Adsorbed layer on the two-sublattice honeycomb lattice, with V₁, V₂′, V₃, ε_A and ε_B

The infinite two-sublattice honeycomb lattice consists of the integer points (x, y) with x − y ≡ 1 (type A) or 2 (type B) mod 3, with metric R² = x² + xy + y². Each site has an occupation n = 0 or 1, and H = Σ V nᵢnⱼ, counting each pair once, with couplings labelled by symmetry class. A particle also costs ε_A on type A and ε_B on type B. The particles model adatoms on the fcc (A) and hcp (B) hollows of a (111) face, ignoring any lower symmetry of the substrate.

class | R² | example | pairs per site
1 | 1 | (1,0) to (0,1), A–B | 3/2
2′ | 3 | (2,0) to (0,1), B–B | 3/2
3 | 4 | (1,0) to (−1,0), A–B | 3/2

Bound the least energy per site E₀ at each coverage θ from 0 to 1, for (V₁, V₂′, V₃, ε_A, ε_B) = (4, 3, 4, 0, 1), (12, 5, −8, 0, 10), (8, 5, 2, 2, 0), (5, 1, −1, 5, 0) and (4, 1, −2, 2, 0).

With spatial averages θ = ⟨n⟩ and P = ⟨nᵢnⱼ⟩, the energy per site is E = (3/2)V₁P₁ + (3/2)V₂′P₂′ + (3/2)V₃P₃ + (1/2)ε_A θ_A + (1/2)ε_B θ_B. An inequality that holds in every state of a small cluster can be averaged over all the cluster's symmetry images. That makes it a linear constraint on these moments in any configuration, periodic or not. Below, a, b, c, … are the values on a cluster's sites, in order, and brackets give the classes of their pairs. Coexisting domains of two structures attain the chord between their points (θ, E). Kanamori's method proves a chord to be E₀ by writing E minus the chord as a sum of nonnegative terms. Overall θ = (θ_A + θ_B)/2.

For (4, 3, 4, 0, 1), E = (1/2)θ_B + 6P₁ + (9/2)P₂′ + 6P₃. A search of periodic cells suggests these structures, with moments (θ_A, θ_B, P₁, P₂′, P₃):
I: the empty lattice; (0, 0, 0, 0, 0); θ = 0, E = 0
II: particles on type A and vacancies on type B; (1, 0, 0, 0, 0); θ = 1/2, E = 0
III: vacancies only at (2,0), (0,1), with periods (3,0), (0,3) (6-site √3×√3 cell); (1, 1/3, 1/3, 0, 1/3); θ = 2/3, E = 25/6
IV: vacancies only at (0,1), with periods (3,0), (0,3) (6-site √3×√3 cell); (1, 2/3, 2/3, 1/3, 2/3); θ = 5/6, E = 59/6
V: the full lattice; (1, 1, 1, 1, 1); θ = 1, E = 17

Chord I–II is exact, as E = (1/2)θ_B + 6P₁ + (9/2)P₂′ + 6P₃ ≥ 0.
On the pair a (−1,0), b (1,0) [types BA; in class 3], L₁ = ⟨(1−a)(1−b)⟩ = 1 − θ_A − θ_B + P₃ ≥ 0.
On (1,0), (0,1) [types AB; in class 1], L₂ = ⟨(1−a)(1−b)⟩ = 1 − θ_A − θ_B + P₁ ≥ 0.
Chord II–III is exact, as E − (25θ − 25/2) = 6L₁ + 6L₂ + (1/2)(1 − θ_A) + (9/2)P₂′ ≥ 0.
On the equilateral triangle a (1,−1), b (2,0), c (0,1) [types BBB; all pairs in class 2′], the integer N = a+b+c has ⟨N⟩ = 3θ_B and ⟨N²⟩ = 3θ_B + 6P₂′, so (N−1)(N−2) ≥ 0 gives L₃ = 1 − 3θ_B + 3P₂′ ≥ 0.
Chord III–IV is exact, as E − (34θ − 37/2) = 6L₁ + 6L₂ + (3/2)L₃ + 5(1 − θ_A) ≥ 0.
On (2,0), (0,1) [types BB; in class 2′], L₄ = ⟨(1−a)(1−b)⟩ = 1 − 2θ_B + P₂′ ≥ 0.
Chord IV–V is exact, as E − (43θ − 26) = 6L₁ + 6L₂ + (9/2)L₄ + (19/2)(1 − θ_A) ≥ 0.

So at chemical potential μ the ground state has θ = 1/2 for 0 < μ < 25, θ = 2/3 for 25 < μ < 34 and θ = 5/6 for 34 < μ < 43. A linear program at fixed θ also bounds E₀, starting from the range that the one-site moments leave each term alone (Fréchet's inequalities). At the θ of II, III and IV these already give E₀ ≥ 0, 25/6 and 59/6, which they attain. The L add nothing there.

For (12, 5, −8, 0, 10), E = 5θ_B + 18P₁ + (15/2)P₂′ − 12P₃. The candidates are:
I: θ = 0, E = 0
VI: particles only at (1,0), (1,2), with periods (2,2), (−2,4) (8-site 2×2 cell); (1/4, 1/4, 0, 0, 1/4); θ = 1/4, E = −7/4
II: θ = 1/2, E = 0
III: θ = 2/3, E = 11/3
IV: θ = 5/6, E = 59/6
V: θ = 1, E = 37/2

On the sites of L₁, L₅ = ⟨a(1−b)⟩ = θ_B − P₃ ≥ 0.
On the sites of L₁, L₆ = ⟨b(1−a)⟩ = θ_A − P₃ ≥ 0.
Chord I–VI is exact, as E + 7θ = (17/2)L₅ + (7/2)L₆ + 18P₁ + (15/2)P₂′ ≥ 0.
On (−1,0), (1,0), (0,1) [types BAB; bc in class 1; ac in 2′; ab in 3], (b+c−a)(b+c−a−1) ≥ 0 gives L₇ = θ_B + P₁ − P₂′ − P₃ ≥ 0.
On the centred triangle a (1,−1), b (1,0), c (2,0), d (0,1) [types BABB; ab, bc, bd in 1; ac, ad, cd in 2′], N = a+b+c+d has ⟨N⟩ = θ_A + 3θ_B and ⟨N²⟩ = θ_A + 3θ_B + 6P₁ + 6P₂′, so (N−1)(N−2) ≥ 0 gives L₈ = 1 − θ_A − 3θ_B + 3P₁ + 3P₂′ ≥ 0.
Chord VI–II is exact, as E − (7θ − 7/2) = 9L₅ + 3L₇ + (7/2)L₈ + (9/2)P₁ ≥ 0.
On (1,0), (2,0), (0,1) [types ABB; ab, ac in 1; bc in 2′], (a+b+c−1)(a+b+c−2) ≥ 0 gives L₉ = 1 − θ_A − 2θ_B + 2P₁ + P₂′ ≥ 0.
Chord II–III is exact, as E − (22θ − 11) = (9/2)L₂ + 12L₅ + (1/2)L₈ + 6L₉ ≥ 0.
Chord III–IV is exact, as E − (37θ − 21) = 18L₂ + (5/2)L₃ + 12L₅ + (1/2)(1 − θ_A) ≥ 0.
Chord IV–V is exact, as E − (52θ − 67/2) = 18L₂ + (15/2)L₄ + 12L₅ + 8(1 − θ_A) ≥ 0.
So θ = 1/4 for −7 < μ < 7, θ = 1/2 for 7 < μ < 22, θ = 2/3 for 22 < μ < 37 and θ = 5/6 for 37 < μ < 52.

For (8, 5, 2, 2, 0), E = θ_A + 12P₁ + (15/2)P₂′ + 3P₃. The candidates are:
I: θ = 0, E = 0
VII: particles only at (0,1), with periods (3,0), (0,3) (6-site √3×√3 cell); (0, 1/3, 0, 0, 0); θ = 1/6, E = 0
II: θ = 1/2, E = 1
III: θ = 2/3, E = 6
IV: θ = 5/6, E = 27/2
V: θ = 1, E = 47/2

Chord I–VII is exact, as E = θ_A + 12P₁ + (15/2)P₂′ + 3P₃ ≥ 0.
Chord VII–II is exact, as E − (3θ − 1/2) = (1/2)L₈ + (21/2)P₁ + 6P₂′ + 3P₃ ≥ 0.
Chord II–III is exact, as E − (30θ − 14) = 3L₁ + (21/2)L₂ + (1/2)L₈ + 6P₂′ ≥ 0.
Chord III–IV is exact, as E − (45θ − 24) = 3L₁ + 12L₂ + (5/2)L₃ + (13/2)(1 − θ_A) ≥ 0.
Chord IV–V is exact, as E − (60θ − 73/2) = 3L₁ + 12L₂ + (15/2)L₄ + 14(1 − θ_A) ≥ 0.
So θ = 1/6 for 0 < μ < 3, θ = 1/2 for 3 < μ < 30, θ = 2/3 for 30 < μ < 45 and θ = 5/6 for 45 < μ < 60.

For (5, 1, −1, 5, 0), E = (5/2)θ_A + (15/2)P₁ + (3/2)P₂′ − (3/2)P₃. The candidates are:
I: θ = 0, E = 0
VII: θ = 1/6, E = 0
VIII: particles only where 4x − y ≡ 1, 8, 11, 14, 20 mod 21 (14-site √7×√7 cell); (1/7, 4/7, 0, 2/7, 1/7); θ = 5/14, E = 4/7
IX: vacancies on type A and particles on type B; (0, 1, 0, 1, 0); θ = 1/2, E = 3/2
X: vacancies only at (1,0), (1,2), with periods (2,2), (−2,4) (8-site 2×2 cell); (3/4, 3/4, 1/2, 1/2, 3/4); θ = 3/4, E = 21/4
V: θ = 1, E = 10

Chord I–VII is exact, as E = (3/2)L₆ + θ_A + (15/2)P₁ + (3/2)P₂′ ≥ 0.
Chord VII–VIII is exact, as E − (3θ − 1/2) = (3/2)L₆ + (1/2)L₈ + 6P₁ ≥ 0.
On a (1,0), b (2,0), c (−1,1), d (0,1), e (0,2) [types ABABA], add these lines, whose means follow the arrows:
  2e − (a + c) → 0
  −d → −θ_B
  3ab + ad + cd + de → 6P₁
  −3be → −3P₃
  ac + ce − 2ae → 0, in a further class 2, with R² = 3
Over 2⁵ states the least sum is −1, so L₁₀ = 1 − θ_B + 6P₁ − 3P₃ ≥ 0.
Chord VIII–IX is exact, as E − ((13/2)θ − 7/4) = (3/4)L₆ + (3/2)L₉ + (1/4)L₁₀ + 3P₁ ≥ 0.
On the sites of L₈, N = a+b+c+d has ⟨N⟩ = θ_A + 3θ_B and ⟨N²⟩ = θ_A + 3θ_B + 6P₁ + 6P₂′, so (N−2)(N−3) ≥ 0 gives L₁₁ = 3 − 2θ_A − 6θ_B + 3P₁ + 3P₂′ ≥ 0.
Chord IX–X is exact, as E − (15θ − 6) = 3L₂ + (3/2)L₇ + L₁₁ ≥ 0.
Chord X–V is exact, as E − (19θ − 9) = (15/2)L₂ + (3/2)L₄ + L₅ + (1/2)L₆ ≥ 0.
So θ = 1/6 for 0 < μ < 3, θ = 5/14 for 3 < μ < 13/2, θ = 1/2 for 13/2 < μ < 15 and θ = 3/4 for 15 < μ < 19.

For (4, 1, −2, 2, 0), E = θ_A + 6P₁ + (3/2)P₂′ − 3P₃. The candidates are:
I: θ = 0, E = 0
VI: θ = 1/4, E = −1/2
XI: particles only where x + y ≡ 0 mod 2 (4-site cell); (1/2, 1/2, 1/6, 1/6, 1/2); θ = 1/2, E = 1/4
X: θ = 3/4, E = 9/4
V: θ = 1, E = 11/2

Chord I–VI is exact, as E + 2θ = L₅ + 2L₆ + 6P₁ + (3/2)P₂′ ≥ 0.
Chord VI–XI is exact, as E − (3θ − 5/4) = (3/4)L₆ + (9/4)L₇ + (5/4)L₈ ≥ 0.
On the sites of L₁₀, add:
  e − 2(a + c) → −3θ_A
  −2d → −2θ_B
  3ab + ad + cd + de → 6P₁
  −3be → −3P₃
  ac + ce − 2ae → 0, in class 2
Over 2⁵ states the least sum is −3, so L₁₂ = 3 − 3θ_A − 2θ_B + 6P₁ − 3P₃ ≥ 0.
Chord XI–X is exact, as E − (8θ − 15/4) = (3/4)L₅ + (3/4)L₇ + (3/4)L₁₁ + (1/2)L₁₂ ≥ 0.
Chord X–V is exact, as E − (13θ − 15/2) = 6L₂ + (3/2)L₄ + (5/2)L₅ + (1/2)L₆ ≥ 0.
So θ = 1/4 for −2 < μ < 3, θ = 1/2 for 3 < μ < 8 and θ = 3/4 for 8 < μ < 13.

The searches whose results were kept took 0.4 s.